The mixture A₄B₄C₂ in a two-dimensional trap, with Gaussian forces

Four bosons A of mass 1, four bosons B of mass 2 and two bosons C of mass 1 move in ℝ², each with p²/2m + ½mx² (ħ = ω = 1). A pair at distance r has V = −0.2 exp(−r²) for AA, V = −0.4 exp(−r²) for AB, V = 0.8 exp(−r²) for AC, V = 0.2 exp(−r²) for BB, V = −0.2 exp(−r²) for BC and V = 0.4 exp(−r²) for CC. E is the ground-state energy.

Bounds, including those on the pairs' levels, are rounded outwards (lower ones down, upper ones up). The gap and percentages come from the printed numbers.

The total mass is 4 + 8 + 2 = 14. Post's identity makes H − 1 a sum of pair terms ½wp² + ½kr² + V, with k = mm′/14 and w = (m + m′)²/(14mm′). Bazley's projection certifies their levels.
pair | number | k | w | √(wk) | first order | level ≥
AA | 6 | 1/14 | 2/7 | 0.1429 | 0.1429 − 0.0667 | 0.0671
AB | 16 | 1/7 | 9/28 | 0.2143 | 0.2143 − 0.1600 | 0.0294
AC | 8 | 1/14 | 2/7 | 0.1429 | 0.1429 + 0.2667 | 0.2934
BB | 6 | 2/7 | 2/7 | 0.2857 | 0.2857 + 0.1000 | 0.3804
BC | 8 | 1/7 | 9/28 | 0.2143 | 0.2143 − 0.0800 | 0.1278
CC | 1 | 1/14 | 2/7 | 0.1429 | 0.1429 + 0.1333 | 0.2421
So E ≥ 1 + 6 × 0.0671 + 16 × 0.0294 + 8 × 0.2934 + 6 × 0.3804 + 8 × 0.1278 + 0.2421 = 7.7671.

The internal kinetic energy of A₄, B₄ and C₂ can be reshared, since any normalized mix of pᵢ − P/N, pⱼ − P′/N′ and two species' relative momentum is conjugate to r, with P and P′ their total momenta. A share s from N bosons of total mass M gives like pairs w = 4s/M, and n unlike pairs √w = Σ√(s(N − 1)²/Mn) + √((M + M′)²/14MM′n). A gives 0.287 (was 2/7) to AA, 0.655 (was 4/7) to AB and 0.058 (was 1/7) to AC; B gives 0.525 (was 2/7) to AB, 0.294 (was 4/7) to BB and 0.181 (was 1/7) to BC; C gives 0.192 (was 2/7) to AC, 0.743 (was 4/7) to BC and 0.065 (was 1/7) to CC (1.1 s to optimize).
pair | w, rounded down | √(wk) | first order | level ≥
AA | 0.287 × 1 ≥ 0.28700 | 0.1432 | 0.1432 − 0.0666 | 0.0676
AB | [√(0.655 × 9/64) + √(0.525 × 9/128) + √(9/448)]² ≥ 0.40623 | 0.2409 | 0.2409 − 0.1489 | 0.0699
AC | [√(0.058 × 9/32) + √(0.192 × 1/16) + √(9/224)]² ≥ 0.19159 | 0.1170 | 0.1170 + 0.3033 | 0.2713
BB | 0.294 × 1/2 ≥ 0.14700 | 0.2049 | 0.2049 + 0.1165 | 0.3145
BC | [√(0.181 × 9/64) + √(0.743 × 1/16) + √(25/448)]² ≥ 0.37364 | 0.2310 | 0.2310 − 0.0764 | 0.1486
CC | 0.065 × 2 ≥ 0.13000 | 0.09636 | 0.0964 + 0.1703 | 0.2086
Now E ≥ 1 + 6 × 0.0676 + 16 × 0.0699 + 8 × 0.2713 + 6 × 0.3145 + 8 × 0.1486 + 0.2086 = 7.9788.

From above take exp(−½Σar²), with a = 0.1 for AA, 0.21 for AB, −0.0011 for AC, 0.25 for BB, 0.16 for BC and 0.048 for CC. A pair has ⟨r²⟩ = R and ⟨exp(−r²)⟩ = (1 + R)^(−1), where R is its resistance in a network of conductances a. Modes within A have stiffness 4 × 0.1 + 4 × 0.21 − 2 × 0.0011 = 1.2378, within B have stiffness 4 × 0.21 + 4 × 0.25 + 2 × 0.16 = 2.16 and within C have stiffness −4 × 0.0011 + 4 × 0.16 + 2 × 0.048 = 0.7316. Energies are rounded up.
pair | R | (1/2)a(1/m + 1/m′) | (1/2)kR | ⟨V⟩ | all such pairs
AA | 2/1.2378 ≈ 1.616 | 0.1000 | 0.0578 | −0.0764 | 0.4884
AB | (3/4)/1.2378 + (3/4)/2.16 + 1/3.3511 ≈ 1.2515 | 0.1575 | 0.0894 | −0.1776 | 1.1088
AC | (3/4)/1.2378 + (1/2)/0.7316 + 1/0.9181 ≈ 2.379 | −0.0011 | 0.0850 | 0.2368 | 2.5656
BB | 2/2.16 ≈ 0.9259 | 0.1250 | 0.1323 | 0.1039 | 2.1672
BC | (3/4)/2.16 + (1/2)/0.7316 + 1/1.2712 ≈ 1.8173 | 0.1200 | 0.1299 | −0.0709 | 1.4320
CC | 2/0.7316 ≈ 2.734 | 0.0480 | 0.0977 | 0.1072 | 0.2529
With the centre of mass, E ≤ 9.0149.

So 7.9788 ≤ E ≤ 9.0149. The gap 1.0361 is 16% of the trial state's Σ|⟨V⟩| = 6.49, and resharing closed 17% of Post's. Gaussians of the unrounded widths overshoot the reshared levels by totals of 0.0157 for AA, 0.0670 for AB, 0.7262 for AC, 0.0065 for BB, 0.1056 for BC and 0.0201 for CC, leaving 0.0950 for the trial state's extra kinetic energy and rounding. Attraction wins, as E is below the free 10.

Changing only AB gives:
V for AB | A's share to AB | Post | reshared | upper
0.4 exp(−r²) | 0.326 | 12.853 | 13.040 | 13.891
−0.2 exp(−r²) | 0.583 | 9.341 | 9.459 | 10.387
−0.8 exp(−r²) | 0.753 | 4.165 | 4.730 | 5.948